Freezing one spin at a time: a lower bound for the heptatrienyl anion in the Hubbard model

The neutral parent is C₇H₉, with the SMILES [CH2]C=CC=CC=C. Its seven carbons, numbered in that order, have one π orbital each, and the six bonds are 1–2–…–7. The Hamiltonian is H = −t Σ hᵢⱼ + U Σ nᵢ↑nᵢ↓, where hᵢⱼ = Σσ (c†ᵢσ cⱼσ + h.c.) hops along a bond. Here t = 1 and U = 4, so energies are in units of t.

We bound E₀, the lowest energy of this finite lattice model with eight π electrons, from below using only 7×7 matrices.

Bounds are rounded outwards (lower ones down, upper ones up), unless marked “about”. Gaps and percentages come from the printed numbers.

The Hückel levels are ±1.848, ±1.414, ±0.765 and 0, so eight free electrons close a shell below a gap of 0.765. Minimizing the one-body part and the interaction separately gives about −4.05. From above, the best determinant found, which breaks spin symmetry with |n↑ − n↓| up to 0.85, gives 0.340 and a Lanczos vector of spin 0 over 1225 determinants gives E₀ ≤ −0.705, a correlation energy of 1.045.

Every multiplet has a state with four electrons of each spin. Write H = H↑ + H↓, where H↑ has the up spins' one-body terms and half of the interaction. The down electrons don't move in H↑ (a Falicov–Kimball model), so its minimum is found by freezing them on four atoms, raising those by 2, and filling the lowest four levels. H↓ has the same minimum. There are 35 patterns, in 19 symmetry classes, and all were bounded in interval arithmetic in <0.01 s. These are the lowest eight and the highest two. A bond is cut if just one of its ends holds a frozen electron.

frozen on | equivalent patterns | bonds cut | moving electrons there | energy ≥
{2, 3, 4, 6} | 2 | 4 | 1.37 | −0.6738
{1, 2, 4, 6} | 2 | 5 | 1.44 | −0.5833
{1, 2, 3, 6} | 2 | 3 | 1.38 | −0.5208
{1, 3, 4, 6} | 2 | 5 | 1.44 | −0.4883
{1, 4, 5, 6} | 2 | 3 | 1.40 | −0.4739
{1, 2, 3, 5} | 2 | 3 | 1.33 | −0.4517
{2, 3, 4, 5} | 2 | 2 | 1.36 | −0.4166
{2, 3, 5, 6} | 1 | 4 | 1.47 | −0.4127
{1, 3, 5, 7} | 1 | 6 | 1.58 | −0.0924
{1, 2, 6, 7} | 1 | 2 | 1.69 | −0.0196

With {2, 3, 4, 6} frozen, the filled levels are −0.934, −0.492, −0.199 and 0.952, and the next is 2.276. Before rounding, the filled levels add up to the table's first energy, so E₀ ≥ 2×(−0.6738) = −1.3476. That closes 81% of the distance from −4.05 to the upper bound and leaves 61% of the correlation energy.

Nothing yet makes the frozen and the moving electrons share one density, as the two spins do at Sᶻ = 0 in any multiplet. Adding Σ wᵢ(nᵢ↑ − nᵢ↓) to H↑ and subtracting it from H↓ leaves H unchanged, and keeps the halves mirror images. A moving electron now pays wᵢ and a frozen one −wᵢ. The table gives mean densities per spin and atom for the pattern above, each rounded on its own, and tuned values of w, with w₁ = 0.

equivalent atoms | frozen | moving | trial state | w
1, 7 | 0 | 0.89 | 0.55 | 0
2, 6 | 1 | 0.25 | 0.55 | −0.11
3, 5 | 1/2 | 0.70 | 0.61 | −0.06
4 | 1 | 0.31 | 0.57 | −0.08

lowest patterns now | bonds cut | filled levels' sum ≥ | Σw over the pattern | energy ≥
{2, 3, 4, 6} | 4 | −0.8388 | −0.36 | −0.4788
{1, 2, 4, 6} | 5 | −0.7768 | −0.3 | −0.4768
{1, 3, 4, 6} | 5 | −0.7249 | −0.25 | −0.4749
{1, 2, 4, 7} | 4 | −0.6613 | −0.19 | −0.4713
{1, 2, 3, 5} | 3 | −0.7006 | −0.23 | −0.4706
{1, 2, 3, 6} | 3 | −0.7425 | −0.28 | −0.4625

So E₀ ≥ 2×(−0.4788) = −0.9576, and the gap shrinks by 61%, to 24% of the correlation energy. For other U and electron numbers N the same steps give:

U | N | a lowest pattern at w = 0 | bonds cut | E₀ ≥ | with tuned w | E₀ ≤ (determinant)
−4 | 8 | {1, 3, 5, 7} | 6 | −20.185 | −19.868 | −18.841
0.5 | 8 | {2, 3, 4, 6} | 4 | −7.029 | −6.945 | −6.900
2 | 8 | {2, 3, 4, 6} | 4 | −4.331 | −4.054 | −3.456
8 | 8 | {2, 3, 4, 6} | 4 | 3.628 | 3.986 | 5.565
16 | 8 | {2, 3, 4, 6} | 4 | 12.333 | 12.550 | 14.005
4 | 6 | {1, 3, 7} | 4 | −5.348 | −4.958 | −3.660
4 | 10 | {2, 3, 4, 5, 6} | 2 | 6.096 | 6.521 | 7.482